Closed-walk bounds for the Γ-matrix Kitaev model on a four-coordinated tetragonal net, K = (1, 1)

Spins 3/2, each with five anticommuting Hermitian matrices Γ that square to 1, sit on an infinite four-coordinated tetragonal net. Its 3D cell has four sites (A1 to A4), and A4(0,1,−1) is A4 shifted by (0,1,−1) cells. Each cell's eight bonds form two symmetry classes:
class 1, K₁ = 1: A1–A2, A1–A4(0,1,−1), A2–A3(0,1,1), A3–A4(0,0,1) (making chains)
class 2, K₂ = 1: A1–A2(−1,0,−1), A1–A4, A2–A3, A3–A4(1,0,0) (making chains)
A site uses a different Γ for each of its bonds in H = Σ K ΓᵢΓⱼ. Bound the ground-state energy per site, e, without assuming a flux sector.

Bounds are rounded outwards (lower ones down, upper ones up). Gaps come from the printed bounds.

Kitaev's mapping turns H into free Majorana fermions with conserved bond signs uᵢⱼ = −uⱼᵢ = ±1. For the best signs, e = −⟨|ε|⟩/2, averaged over the eigenvalues ε of Mᵢⱼ = iKuᵢⱼ. Row sums show |ε| ≤ 4. The moments μₙ = ⟨εⁿ⟩ count closed walks, and odd loops cancel against their reverses. Let w₁, w₂, w₃ be the mean product of iu around these loops, from −1 (π flux) to 1:
w₁: A1–A2–A3(0,1,1)–A2(0,1,1)–A1(0,1,1)–A2(−1,1,0)–A3(−1,1,0)–A2(−1,0,−1), four octagons a cell
w₂: A1–A2–A3–A4(0,0,1)–A1(0,0,1)–A2(−1,0,0)–A3(−1,0,0)–A4, four octagons a cell
w₃: A1–A2–A1(1,0,1)–A4(1,1,0)–A3(0,1,0)–A2(0,0,−1)–A3(0,0,−1)–A4, four octagons a cell
With ΣK² = 4 at A1,
  μ₂ = 4
  μ₄ = 28
  μ₆ = 232
  μ₈ = 2092 + 16w₁ + 16w₂ + 16w₃
  μ₁₀ = 19864 + 480w₁ + 480w₂ + 480w₃ + 320v
where −1 ≤ v ≤ 1 averages the 64 further loops a cell that 10 steps can trace.

Cauchy–Schwarz gives e ≥ −√μ₂/2 ≥ −1.0000. An even polynomial that touches t = |ε| from above at 1 and 3 uses more:
  171 + 235t² − 23t⁴ + t⁶ − 384t = (t − 1)²(t − 3)²(19 + 8t + t²) ≥ 0.
Averaging gives 384⟨|ε|⟩ ≤ 699 for any flux. So e ≥ −233/256 > −0.9102.

For a trial sector, take u = 1 along each bond as listed, but −1 on A1–A4(0,1,−1), A1–A4, A3–A4(1,0,0) and A1(0,1,0)–A2(0,1,0), repeated by (1,1,0), (1,−1,0) and (0,0,1). Then w₁ = −1, w₂ = 0 and w₃ = −1, and this sector has μ₄ = 28 and μ₆ = 232. Hölder's inequality gives e ≤ −√(μ₂³/μ₄)/2 ≤ −0.7559, and polynomials under |ε| of degree 8, 12 and 32 give −0.8388, −0.8652 and −0.8843. An uncertified band sum is −0.8865.

Any even polynomial above |ε| on [0, 4] bounds e from below once every loop is given its worst flux. A linear program picks one of each degree, and Sturm's theorem checks it. An entry keeps the bound of an earlier polynomial, of the same or a lower degree, where that is higher. The last two columns describe the uncertified optimum, and like the gap they use the loop relations.
degree | loop types | e ≥ | with loop relations | relative gap to −0.8843 | touches at t | w₁, w₂, w₃
2 | 0 | −1.0000 | −1.0000 | 13% | 2.0 | –
4 | 0 | −0.9533 | −0.9533 | 7.8% | 1.7, 4.0 | –
6 | 0 | −0.9071 | −0.9071 | 2.6% | 1.2, 2.9 | –
8 | 3 | −0.9035 | −0.9024 | 2.0% | 1.1, 2.8, 4.0 | −1, 0, −1
10 | 14 | −0.9005 | −0.8941 | 1.1% | 0.9, 2.3, 3.1 | −0.71, −0.14, −0.71
12 | 48 | −0.9005 | −0.8928 | 0.96% | 0.9, 2.2, 3.1, 4.0 | −0.79, −0.10, −0.79
14 | 278 | −0.9005 | −0.8918 | 0.85% | 0.9, 2.1, 3.0, 3.4 | −0.43, −0.29, −0.43
Two loops of type 2 merge into one of type 3, whose sign is their product. That relation requires −2w₂ − w₃ ≤ 1. Without the relations, the optimum at degree 8 has w₂ = −1 and w₃ = −1, which makes the left side 3.

The best lower bound is the table's entry for degree 14 with loop relations, from a separate polynomial that isn't printed. So −0.8918 ≤ e ≤ −0.8843. The 0.0075 between the bounds is too wide for this energy argument to fix the sign of w₁, w₂ or w₃.